Flux 0 or π in the spinless t–V model on a chain with triangles and three sites per cell

Spinless fermions move on an infinite one-dimensional lattice with sites A, B and C in each cell. Each cell's bonds, with the far end's cell offset in brackets, are of three types:
  α: A–B, B–A(1)
  β: A–C
  γ: B–B(1)
Coordination numbers are 3 for A, 4 for B, and 1 for C.

  H = Σ_bonds [−t T_ij + V n_i n_j],

with T_ij = c†_i c_j + h.c. and n_i = c†_i c_i. Here t = 1 and V = 1. In a second model t has the opposite sign on A–B and A–C, in every cell. Which has the lower ground-state energy per site e, at n = 1/6, 1/3, 1/2, 2/3 and 5/6 fermions per site?

Bounds are rounded outwards (lower ones down, upper ones up). Gaps come from the printed numbers.

Only the product of signs around a ring matters. The mean diagonal element of the k-th power of the matrix −t_ij sums closed walks of k steps. For k = 2 to 5 it is 8/3, −2, 44/3 and −80/3 in the first model, and 8/3, 2, 44/3 and 80/3 in the second, so rings of three sites tell them apart.

Lower bounds come from Anderson's argument. In a symmetry-averaged state equivalent terms have equal means, so one cell of H − μ Σ n_i has the same mean as any cluster operator h with the same total coefficient for each type of term. That mean is at least the lowest level of h over all particle numbers. In the second model the symmetries may change signs of c, so within a type a hopping on a reversed bond counts with a minus sign. The coefficients are optimized on the sites B0 A1 B1 C1 A2 B2, and then on B0 A1 B1 C1 A2 B2 C2 A3 B3 C3 A4 B4 C4, in 2 s a point. Sites are named by position, so B1 is site B of cell 1. Upper bounds are from matrix-product states of bond dimension up to 56. The gap between the two is given relative to the energy that the upper bound gains over uncorrelated sites, filled at random.

For the first model at n = 1/2, with sites numbered from 1 as listed, the coefficients on six sites, at μ = 0.89, round to
  h = −0.58 T_12 − 0.96 T_23 − 0.44 T_35 − 0.02 T_56 − T_24 − 0.45 T_13 − 0.55 T_36 + 0.71 n_1 n_2 + 0.87 n_2 n_3 + 0.36 n_3 n_5 + 0.06 n_5 n_6 + n_2 n_4 + 0.64 n_1 n_3 + 0.36 n_3 n_6 − 0.7 n_2 − 0.19 n_5 − 0.35 n_1 − 0.35 n_3 − 0.19 n_6 − 0.89 n_4.
With 0, 1, 2, … fermions the lowest levels are about 0.00, −2.31, −3.068, −3.074, −3.074, −1.77, 1.33. The proved minimum gives e ≥ [−3.0739 + 0.89 × 1.5]/3 ≥ −0.5797. A separate certificate, not shown, has less rounded coefficients, and its own minimum over all particle numbers gives −0.5786.

For the second, the coefficients on six sites, at μ = 1.12, round to
  h = −0.8 T_12 + 0.94 T_23 − 0.23 T_35 + 0.03 T_56 + T_24 − 0.6 T_13 − 0.4 T_36 + 0.69 n_1 n_2 + 0.81 n_2 n_3 + 0.38 n_3 n_5 + 0.12 n_5 n_6 + n_2 n_4 + 0.64 n_1 n_3 + 0.36 n_3 n_6 − 0.91 n_2 − 0.21 n_5 − 0.37 n_1 − 0.59 n_3 − 0.16 n_6 − 1.12 n_4.
The levels are about 0.00, −2.36, −3.221, −3.220, −3.211, −2.54, 0.64. The proved minimum gives e ≥ [−3.2207 + 1.12 × 1.5]/3 ≥ −0.5136. A separate certificate with less rounded coefficients gives −0.5120.

The table's other lower bounds, including all those on 13 sites, come from separate certificates that are not shown. Unless stated otherwise, what follows uses the better lower bound in each row.
n | model | lower bound, 6 sites | lower bound, 13 sites | upper bound | uncorrelated sites | gap
1/6 | first | −0.4810 | −0.4453 | −0.4330 | 0.0370 | 2.6%
1/6 | second | −0.3095 | −0.2962 | −0.2925 | 0.0370 | 1.1%
1/3 | first | −0.6017 | −0.5887 | −0.5853 | 0.1481 | 0.46%
1/3 | second | −0.5042 | −0.4938 | −0.4875 | 0.1481 | 0.99%
1/2 | first | −0.5786 | −0.5511 | −0.5356 | 0.3333 | 1.8%
1/2 | second | −0.5120 | −0.4854 | −0.4726 | 0.3333 | 1.6%
2/3 | first | −0.2192 | −0.2099 | −0.2072 | 0.5926 | 0.34%
2/3 | second | −0.2552 | −0.2432 | −0.2389 | 0.5926 | 0.52%
5/6 | first | 0.4105 | 0.4297 | 0.4386 | 0.9259 | 1.8%
5/6 | second | 0.2660 | 0.2934 | 0.3082 | 0.9259 | 2.4%

The second energy minus the first lies, at
  n = 1/6: between −0.2962 + 0.4330 = 0.1368 and −0.2925 + 0.4453 = 0.1528, so the first model is lower.
  n = 1/3: between −0.4938 + 0.5853 = 0.0915 and −0.4875 + 0.5887 = 0.1012, so the first model is lower.
  n = 1/2: between −0.4854 + 0.5356 = 0.0502 and −0.4726 + 0.5511 = 0.0785, so the first model is lower.
  n = 2/3: between −0.2432 + 0.2072 = −0.036 and −0.2389 + 0.2099 = −0.029, so the second model is lower.
  n = 5/6: between 0.2934 − 0.4386 = −0.1452 and 0.3082 − 0.4297 = −0.1215, so the second model is lower.
The 6-site bounds already decide n = 1/6, 1/3, 1/2, 2/3 and 5/6. By continuity the two energies cross between n = 1/2 and 2/3.